The one-dimensional soft-Coulomb model of H₄

Four electrons on a continuous line repel by w(r) = 1/√(r² + 0.25), in atomic units. Fixed nuclei of charges 1, 1, 1 and 1 at x = −3.5, −1.5, 0.5 and 3.5 attract each with v(x) = −1/√((x + 3.5)² + 0.25) − 1/√((x + 1.5)² + 0.25) − 1/√((x − 0.5)² + 0.25) − 1/√((x − 3.5)² + 0.25). E is the lowest singlet, and E′ the lowest triplet. Nuclear repulsion is not included.

Bounds, including those on v and orbital energies, are rounded outwards (lower ones down, upper ones up). Gaps come from the printed numbers.

Cutting the line at ±11 with Neumann conditions can only lower E, and v ≥ −0.394 outside. With one, two, three or four electrons out there, their repulsion dropped and the rest bounded as below, the energy is at least −5.843 − 0.394 = −6.237, −4.450 − 2 × 0.394 = −5.238, −2.571 − 3 × 0.394 = −3.753 or −4 × 0.394 = −1.576. So a lower bound for |x| < 11 holds on the whole line, up to −6.237.

At the nuclei, v(−3.5) = −2 − 1/√4.25 − 1/√16.25 − 1/√49.25 = −2.876, v(−1.5) = −1/√4.25 − 2 − 1/√4.25 − 1/√25.25 = −3.169, v(0.5) = −1/√16.25 − 1/√4.25 − 2 − 1/√9.25 = −3.062 and v(3.5) = −1/√49.25 − 1/√25.25 − 1/√9.25 − 2 = −2.670. Inside the cuts, orbitals 1 to 4 have energies of at least −2.571, −2.220, −1.915, −1.765. Dropping w gives E ≥ −2 × 2.571 − 2 × 2.220 = −9.582.

A preliminary trial state gives E ≤ −6.68. Bazley's inequality w ≥ P[P(w + c)⁻¹P]⁻¹P − c holds for any projection P and shift c > 0. If P keeps the orbital products with energy under the cutoff −6.68 + 6c, all others stay at or above −6.68, and a finite matrix gives the bound. Projected singly, the pairs in the orbitals (1,1,2,2), even or odd under exchange, would trade means for harmonic means:
pair | number | ⟨w⟩ | 1/⟨1/(w + 0.1)⟩ − 0.1
(1,1) even | 1 | 0.958 | 0.708
(1,2) odd | 3 | 0.703 − 0.258 ≈ 0.445 | 0.381
(1,2) even | 1 | 0.703 + 0.258 ≈ 0.961 | 0.710
(2,2) even | 1 | 0.742 | 0.449
First order is about −9.582 + 0.958 + 3 × 0.445 + 0.961 + 0.742 ≈ −5.586. The cutoff −6.08 keeps 241 singlets and gives −6.736. The best trial state's main configurations in the first eight orbitals have these uncertified weights.
orbitals | energy | in that matrix's lowest state | in the best trial state
(1,1,2,3) | −2 × 2.571 − 2.220 − 1.915 = −9.277 | 0.3501 | 0.3390
(1,1,2,4) | −2 × 2.571 − 2.220 − 1.765 = −9.127 | 0.2295 | 0.2221
(1,1,2,2) | −2 × 2.571 − 2 × 2.220 = −9.582 | 0.1035 | 0.0980
(1,2,2,3) | −2.571 − 2 × 2.220 − 1.915 = −8.926 | 0.0527 | 0.0532
(1,2,3,3) | −2.571 − 2.220 − 2 × 1.915 = −8.621 | 0.0474 | 0.0513
(1,1,3,3) | −2 × 2.571 − 2 × 1.915 = −8.972 | 0.0465 | 0.0451
(1,2,3,4) | −2.571 − 2.220 − 1.915 − 1.765 = −8.471 | 0.0319 | 0.0336
all others | – | 0.1384 | 0.1577

Rayleigh–Ritz with walls at ±11 gives upper bounds, and gaps are relative to w's effect, 2.87.
c | cutoff | Neumann states | lower | upper | gap | time
0.1 | −6.08 | 241 | −6.736 | −6.701 | 1.2% | 90 ms
0.3 | −4.88 | 726 | −6.723 | −6.708 | 0.52% | 0.29 s
So −6.723 ≤ E ≤ −6.708. Removing electrons in turn (the least spin is lowest, by Lieb–Mattis) leaves H₄⁺ in [−5.8412, −5.8384], costing 0.8668 to 0.8846, then H₄²⁺ in [−4.44986, −4.44983], costing 1.38854 to 1.39137, then H₄³⁺ in [−2.57092, −2.57091], costing 1.87891 to 1.87895.

The same method encloses the other state.
state | bound without w (inside the cuts) | main orbitals and weight | lower | upper | minus E
lowest triplet | −9.277 | (1,1,2,3), 50% | −6.704 | −6.689 | [0.004, 0.034]

Moving the four nuclei gives:
spacings | nuclear repulsion | that plus E | E′ − E (≥ 0 by Lieb–Mattis)
1, 1, 2 | 2w(1) + 2w(2) + w(3) + w(4) = 3.3359 | [−5.034, −4.993] | [0.112, 0.195]
1.5, 1.5, 2.5 | 2.4151 | [−4.967, −4.939] | [0.019, 0.085]
2, 2, 3 | 1.8885 | [−4.835, −4.819] | [0.004, 0.034]
2.5, 2.5, 3.5 | 1.5498 | [−4.7508, −4.7412] | [0, 0.0158]
3.5, 3.5, 4.5 | 1.1407 | [−4.7036, −4.7020] | [0, 0.0025]
The total rises at each step outwards.